Bose–Hubbard model on the rock-salt lattice at filling 1/4

Each site of the infinite rock-salt lattice (simple cubic, with A and B sites alternating) holds any number of bosons, n = b†b. An A site (1/2 of all) has 6 neighbours, and a B site has 6 neighbours.
H = −Σ_⟨ij⟩ K_ij + Σ u_i, with K_ij = b_i†b_j + h.c. and u = 20n(n − 1), to which B sites add 40n.
Bound e, the lowest energy per site at mean density ⟨n⟩ = 1/4.

Bounds and percentage ranges are rounded outwards (lower ends down, upper ends up), and the tail's coefficients down. Gaps and other percentages come from the printed numbers.

Anderson's bound writes H as a sum of overlapping cluster Hamiltonians h, each at least its lowest level. A chemical potential handles the density: replacing u by v = u + 0.88n shifts e by 0.22. Each h conserves N = Σ n, so small N can be diagonalized (levels at or near the minimum are rounded down, to certified floors). For the tail of large N, h is bounded by a sum of one-site floors, since ±K_ij ≤ n_i + n_j.
A bond, from A to B, has h = −K₁₂ + (1/6)v₁ + (1/6)v₂. On |0, 2⟩, |1, 1⟩, |2, 0⟩ it is [1522/75, −√2, 0; −√2, 6.96, −√2; 0, −√2, 6.96]. For N = 0…2 the lowest levels are 0, −0.0002, 5.477. For whole n the floor is (10/3)n² − (314/75)n ≥ 5n − 439/75 on A and (10/3)n² + 2.48n ≥ 5n on B, so h ≥ 5N − 439/75, which is at least 4.1466 from N = 2 on. So e ≥ −0.22 + 3 × (−0.0002) ≥ −0.221.

For the star of bonds around a B site, let h be u + 0.31n at the centre, plus the mean of u + 0.31n − 6K over its 6 neighbours. For N = 0…6 the lowest levels are 0, −0.097, −0.146, −0.1465, −0.097, 0.003, 0.155. For whole n the floor is 20n² + 14.31n ≥ 5.6n on the centre and (10/3)n² − 4.2817n ≥ 5.6n − 6.5484 on each of 6 tips, so h ≥ 5.6N − 39.2904, which is at least −0.0904 from N = 7 on. The stars add up to H with u replaced by u + 0.31n, so e ≥ −0.0775 + 1/2 × (−0.1465) ≥ −0.151.

Trial states bound e from above. The best Gutzwiller product of one-site states that was found has probabilities P(0), P(1), … ≈ 0.506, 0.494, <0.001, … with |⟨b⟩| = 0.51 on A, and 0.994, 0.006, <0.001, … with |⟨b⟩| = 0.08 on B. From its unrounded amplitudes, on-site energy 0.1193 and hopping −0.234 give e ≤ −0.114. Products of clusters of 2 sites, holding 1/6 of the bonds, give −0.117. Those of 4 sites, holding 1/3 of the bonds, give −0.120.

In the table, a cluster's bonds first have equal weights within a class, each with its share of its ends. Then each u, n and bond gets its own weight. The chemical potential is optimized for every entry. Sectors up to the listed N are certified one by one, on symmetric states, which hold the lowest level by Perron–Frobenius. A double star is a bond and every bond that touches it. 'With all neighbours' adds every adjacent site, and all bonds among them. Gaps from the reweighted bounds to −0.120 are relative to T = 0.245, the size of the hopping energy in the cluster product.
clusters | sites | N ≤ | states in the largest sector | e ≥ (equal) | e ≥ (reweighted) | gap | seconds
bonds | 2 | 24 | 25 | −0.221 | −0.221 | 41% | 0.1
4-rings | 4 | 5 | 20 | −0.221 | −0.221 | 41% | 0.06
two 4-rings on one bond | 6, 6 | 7 | 416 | −0.182 | −0.175 | 22% | 0.8
stars | 7, 7 | 7 | 44 | −0.221 | −0.151 | 13% | 0.2
double stars | 12 | 12 | 6937 | −0.202 | −0.151 | 13% | 3
bonds with all neighbours | 12 | 12 | 90677 | −0.170 | −0.151 | 13% | 65

Once averaged over the lattice's symmetries, a state has the same ⟨n⟩, ⟨u⟩ and ⟨K⟩ throughout each class, and reweighting exploits that. The optimum of the equally weighted stars has these uncertified averages:
part | averages | its best share of the class's u or K
α: 1 A site of degree 6 | ⟨n⟩ = 0.82, ⟨u⟩ = 0.00 | <0.01
β: 6 B sites of degree 1 | ⟨n⟩ = 0.02, ⟨u⟩ = 0.71 | 0.17
6 bonds α–β | ⟨K⟩ = 0.24 | <0.01
γ: 1 B site of degree 6 | ⟨n⟩ = 0.003, ⟨u⟩ = 0.14 | 0.83
δ: 6 A sites of degree 1 | ⟨n⟩ = 0.16, ⟨u⟩ = 0.00 | 1.00
6 bonds γ–δ | ⟨K⟩ = 0.05 | 1.00
After reweighting, and leaving out any cluster whose bonds get almost no weight, ⟨u⟩ = 0.004 on A sites, ⟨u⟩ = 0.30 on B sites and ⟨K⟩ = 0.10 on bonds. Leaving the weights of n, of u or of the bonds unoptimized gives −0.153, −0.159 or −0.184. With all weights free, also making equivalent sites agree on every P(n) up to n = 4 adds nothing visible. Thus −0.151 ≤ e ≤ −0.120, and the Gutzwiller bound is too high by 2.4% to 16% of T.

With the hopping scaled by s, using reweighted stars:
s | e ≥ | Gutzwiller e ≤ | its largest |⟨b⟩|
1/4 | −0.010 | −0.007 | 0.50
1/2 | −0.038 | −0.028 | 0.50
3/4 | −0.085 | −0.064 | 0.51
5/4 | −0.237 | −0.181 | 0.52
3/2 | −0.341 | −0.264 | 0.52
2 | −0.608 | −0.483 | 0.54
As e is concave in s, the true hopping energy at s = 1 is at least (−0.341 + 0.12)/0.5 = −0.442 and at most (−0.12 + 0.038)/0.5 = −0.164.